Four electrons on a sphere around a monopole

Four electrons move on a continuous sphere of radius R = 1 bohr, pierced evenly by two flux quanta (all Landau levels, no Zeeman term). In units of R and ħ²/mR², and with kinetic momenta π, H = Σ½πᵢ² + ΣV over six pairs, with V = 1/r along the chord r. E is the lowest level with S = 0, L = 0.

Bounds are rounded outwards (lower ones down, upper ones up); a tiny safety margin can shift even round values. Gaps come from the printed numbers.

Shells l = 1, 2, 3, 4, … have energies 0.5, 2.5, 5.5, 9.5, … This symmetry first occurs in the configuration (1)⁴, and has 1, 1, 3, 1, 2, 2, 3, … multiplets at kinetic energies 2, 4, 6, 8, 9, 10, 11, … So r ≤ 2 gives E ≥ 2 + 6 × 0.5 = 5.

In Legendre polynomials 1/r = ΣPₖ and r = 4/3 − (4/5)P₁ − (4/21)P₂ − (4/45)P₃ − … By exchange symmetry and angular momentum J, that state and the first of some other symmetries have these numbers of pairs.
pair | J | ⟨1/r⟩ = ⟨P₀⟩ + ⟨P₁⟩ + … | ⟨r⟩ | S = 0, L = 0 | S = 1, L = 1 | S = 0, L = 2 | S = 1, L = 0
(1)², antisymmetric | 1 | 1 − 1/4 − 1/20 = 7/10 | 54/35 | 3 | 4 | 3 | 3/2
(1)², symmetric | 0 | 1 − 1/2 + 1/10 = 3/5 | 12/7 | 4/3 | 1/3 | 1/3 | 0
(1)², symmetric | 2 | 1 + 1/4 + 1/100 = 63/50 | 198/175 | 5/3 | 5/3 | 8/3 | 3/2
(1)(2), antisymmetric | 1 | 1 − 3/10 + 1/10 − 3/35 = 5/7 | 164/105 | 0 | 0 | 0 | 1
(1)(2), antisymmetric | 2 | 1 + 1/15 − 1/5 − 1/35 = 88/105 | 416/315 | 0 | 0 | 0 | 3/2
(1)(2), symmetric | 1 | 1 − 1/5 − 1/5 + 3/35 = 24/35 | 32/21 | 0 | 0 | 0 | 1/2
For S = 0, L = 0, first order is 2 + 1 × (2.1000 + 0.8000 + 2.1000), so E ≤ 7.001. Bazley's V ≥ Π(ΠV⁻¹Π)⁻¹Π, with Π projecting on this configuration, puts 1/⟨r⟩ for ⟨1/r⟩, giving 2 + 1 × (1.9444 + 0.7778 + 1.4731) ≈ 6.195, but the untouched levels start at 4, so only that much is proved.

Projecting V + c on all products under a kinetic cut leaves the others above cut − 6c. For example 1/(V + 2.7) ≈ 0.280 − 0.0534P₁ − 0.0365P₂ − 0.0267P₃ − … Against Rayleigh–Ritz there, relative to the Coulomb shift 4.73:
cut | multiplets | c | lower | upper | gap | time
6 | 2 | 0 | 6.000 | 6.871 | 18% | 20 ms
11 | 10 | 0.7 | 6.608 | 6.748 | 3.0% | 70 ms
16 | 23 | 1.5 | 6.644 | 6.735 | 1.9% | 0.21 s
23 | 58 | 2.7 | 6.669 | 6.725 | 1.2% | 1.7 s
At the last cut c = 0 would give 6.642. Altogether 6.669 ≤ E ≤ 6.725. In the trial state's main configurations, the projected (and trial) state has weight 0.955 (0.940) in (1)⁴, 0.027 (0.036) in (1)³(2), 0.015 (0.019) in (1)²(2)² and 0.002 (0.003) in (1)²(2)(3), and its pairs average P₁ ≈ −0.191 (−0.192), P₂ ≈ −0.044 (−0.050) and P₃ ≈ −0.001 (−0.003).

The same method encloses those other symmetries' lowest levels.
symmetry | first in | first order | lowest level | against E
S = 1, L = 1 | (1)⁴ | 2 + 1 × (2.8000 + 0.2000 + 2.1000) ≈ 7.100 | [6.743, 6.826] | 0.018 to 0.157 above
S = 0, L = 2 | (1)⁴ | 2 + 1 × (2.1000 + 0.2000 + 3.3600) ≈ 7.660 | [7.09, 7.23] | 0.365 to 0.561 above
S = 1, L = 0 | (1)³(2) | 4 + 1 × (1.0500 + 1.8900 + 0.7143 + 1.2571 + 0.3429) ≈ 9.254 | [8.92, 9.04] | 2.195 to 2.371 above